Electrons at fillings 1/7, 2/7 and 1/2 of the lowest Landau level, with Rytova–Keldysh screening

Spin-polarized electrons on the infinite plane are confined to the lowest Landau level, with ν particles per flux quantum. Lengths are in magnetic lengths ℓ, and energies in e²/ℓ. The sheet is polarizable, with screening length 2. The pair potential is v(r) = ∫₀^∞ exp(−z) dz/√(r² + 4z²), with transform v̂(k) = 2π/(k(1 + 2k)). We bound ε, the least interaction energy per particle less the uniform mean field, in this projected model.

Bounds are rounded outwards: lower ones and their terms down, and upper ones (the trial states' energies) up. Gaps and percentages come from the printed numbers.

The guiding centres Rⱼ have a structure factor s = ⟨|Σⱼ exp(ik·Rⱼ)|²⟩/N ≥ 0, averaged over angles and without the mean density's peak. Write x = k² and [f] = ∫s f exp(−x/2) dx. A particle has on average aₘ = 2ν − 2(−1)ᵐ + [Lₘ] ≥ 0 partners of relative angular momentum m, with Laguerre's Lₘ(x). The statistics make aₘ = 0 for even m. With U = v̂/(4π), ε = ε₀ + [U]/2, where ε₀ = −½∫U exp(−x/2) dx = −0.29573, rounded down. Since s ≥ 0, any W ≤ U has [W] ≤ [U]. A certificate is a W whose moment the constraints bound from below. Interval arithmetic proves each inequality for all x > 0.

Those are the pair constraints. For three-fermion operators O, ⟨O†O + OO†⟩ ≥ 0 gives matrix conditions on the same unknowns. T2 is for a pair with odd m and a hole with angular momentum j about it, up to some m + j. Its diagonal is aₘ/4 + [ψ] ≥ 1, where ψ = 2(i!/(i + l)!) xˡ Lᵢ⁽ˡ⁾(x)² exp(−x/2), i = min(m, j) and l = |m − j|. T1 is for three particles, up to some total angular momentum, and starts with 3a₁ + a₃ ≥ 16 − 16/(3ν).

ν = 1/7. Use T2 for m = 3 and j = 4, with ψ = (1/2)x(4 − 6x + 2x² − (1/6)x³)² exp(−x/2).
W = 0.1708L₀ + 0.0606L₁ + 0.0213L₂ + 0.007L₃ + 0.0028ψ = 0.2597 − 0.1242x + 0.0423x²/2 − 0.007x³/6 + 0.0028ψ ≤ U

x | 0.5 | 1 | 1.5 | 2 | 4 | 7 | 10.6 | 15
U | 0.2929 | 0.1667 | 0.1184 | 0.0923 | 0.0500 | 0.0300 | 0.0204 | 0.0148
W | 0.2039 | 0.1555 | 0.1182 | 0.0884 | 0.0280 | 0.0289 | 0.0126 | −0.3244

So [W] = 0.2518 − 0.5194ν + 0.0606a₁ + 0.0063a₃ + 0.0028(a₃/4 + [ψ] − 1), and ε ≥ −0.29573 + 0.08880 = −0.20693.

ν = 2/7.
W = 0.1525L₀ + 0.0445L₁ + 0.0149L₂ + 0.0047L₃ + 0.0012L₄ + 0.0002L₅ = 0.218 − 0.0942x + 0.0382x²/2 − 0.0115x³/6 + 0.0022x⁴/24 − 0.0002x⁵/120 ≤ U

x | 0.5 | 1 | 2.2 | 4 | 7.8 | 10 | 15 | 20.1
U | 0.2929 | 0.1667 | 0.0850 | 0.0500 | 0.0272 | 0.0216 | 0.0148 | 0.0112
W | 0.1754 | 0.1411 | 0.0849 | 0.0459 | 0.0269 | 0.0193 | 0.0088 | −0.0291

So [W] = 0.2384 − 0.436ν + 0.0445a₁ + 0.0047a₃ + 0.0002a₅, and ε ≥ −0.29573 + 0.05691 = −0.23882.

ν = 1/2. Use T2 for m = 1 and j = 4, with ψ = (1/12)x³(4 − x)² exp(−x/2). The optimum with pair constraints alone violates it, with a₁/4 + [ψ] = 0.570.
W = 0.1249L₀ + 0.036475L₁ + 0.0066L₂ + 0.0114L₃ + 0.0091ψ = 0.179375 − 0.083875x + 0.0408x²/2 − 0.0114x³/6 + 0.0091ψ ≤ U

x | 0.5 | 1 | 2 | 2.9 | 4 | 5.4 | 7 | 10
U | 0.2929 | 0.1667 | 0.0923 | 0.0666 | 0.0500 | 0.0381 | 0.0300 | 0.0216
W | 0.1432 | 0.1181 | 0.0870 | 0.0666 | 0.0487 | 0.0379 | 0.0108 | −0.3354

So [W] = 0.057775 + 0.0091(a₁/4 + [ψ] − 1) + 0.0114(3a₁ + a₃ − 16/3), and ε ≥ −0.29573 + 0.02888 = −0.26685.

Upper bounds come from Hartree–Fock states. Uniform occupation gives νε₀, and each density wave adds its direct energy less its exchange.

State | ν = 1/7 | ν = 2/7 | ν = 1/2
uniform occupation | −0.0422 | −0.0844 | −0.1478
stripes | −0.1624 (period 6.1) | −0.2015 (period 4.7) | −0.2348 (period 4.3)
triangular Wigner crystal | −0.1886 | −0.2216 | −0.2413
triangular crystal of 2-particle bubbles | −0.1317 | −0.1976 | −0.2383

Optimized lower bounds follow, first from the pair constraints up to a given m, and last with one group of them left out.

Constraints | ν = 1/7 | ν = 2/7 | ν = 1/2 | Time
s ≥ 0 alone | −0.2958 | −0.2958 | −0.2958 | –
m ≤ 1 | −0.2266 | −0.2467 | −0.2708 | 0.05 s
m ≤ 3 | −0.2070 | −0.2393 | −0.2708 | 0.06 s
m ≤ 5 | −0.1995 | −0.2387 | −0.2708 | 0.1 s
m ≤ 7 | −0.1965 | −0.2385 | −0.2692 | 0.09 s
m ≤ 11 | −0.1953 | −0.2384 | −0.2691 | 0.1 s
m ≤ 15 | −0.1953 | −0.2382 | −0.2691 | 0.2 s
m ≤ 19 | −0.1952 | −0.2382 | −0.2691 | 0.2 s
pairs and T1 to 15 | −0.1952 | −0.2382 | −0.2620 | 0.2 s
pairs and T2 to 4 | −0.1952 | −0.2382 | −0.2685 | 0.2 s
pairs and T2 to 10 | −0.1952 | −0.2360 | −0.2602 | 0.4 s
pairs and T1 to 15 and T2 to 16 | −0.1951 | −0.2345 | −0.2595 | 1.3 s
m ≤ 19 without the statistics' zeros | −0.1953 | −0.2386 | −0.2705 | –
m ≤ 19 without aₘ ≥ 0 | −0.2502 | −0.2578 | −0.2692 | –

With gaps relative to the best trial state's gain over uniform occupation:
At ν = 1/7, −0.1951 ≤ ε ≤ −0.1886 (4.4%); T1 and T2 close 1.5% of the gap that pairs leave.
At ν = 2/7, −0.2345 ≤ ε ≤ −0.2216 (9.4%); T1 and T2 close 22% of the gap that pairs leave.
At ν = 1/2, −0.2595 ≤ ε ≤ −0.2413 (19%); T1 and T2 close 35% of the gap that pairs leave.

The first amplitudes at the relaxations' optima are uncertified, and 0 means under 0.0005.

m | 1 | 3 | 5 | 7
pseudopotential Vₘ | 0.333 | 0.237 | 0.195 | 0.170
ν = 1/7: aₘ with pair constraints | 0 | 0 | 0 | 0
with T1 and T2 | 0 | 0 | 0 | 0
in the best trial state | 0 | 0.01 | 0.10 | 0.39
ν = 2/7: aₘ with pair constraints | 0 | 0 | 2.73 | 3.58
with T1 and T2 | 0 | 0.62 | 2.32 | 1.07
in the best trial state | 0.13 | 0.90 | 1.81 | 1.74
ν = 1/2: aₘ with pair constraints | 0.17 | 4.63 | 1.60 | 0
with T1 and T2 | 0.71 | 3.19 | 2.03 | 1.28
in the best trial state | 1.18 | 2.57 | 1.99 | 1.50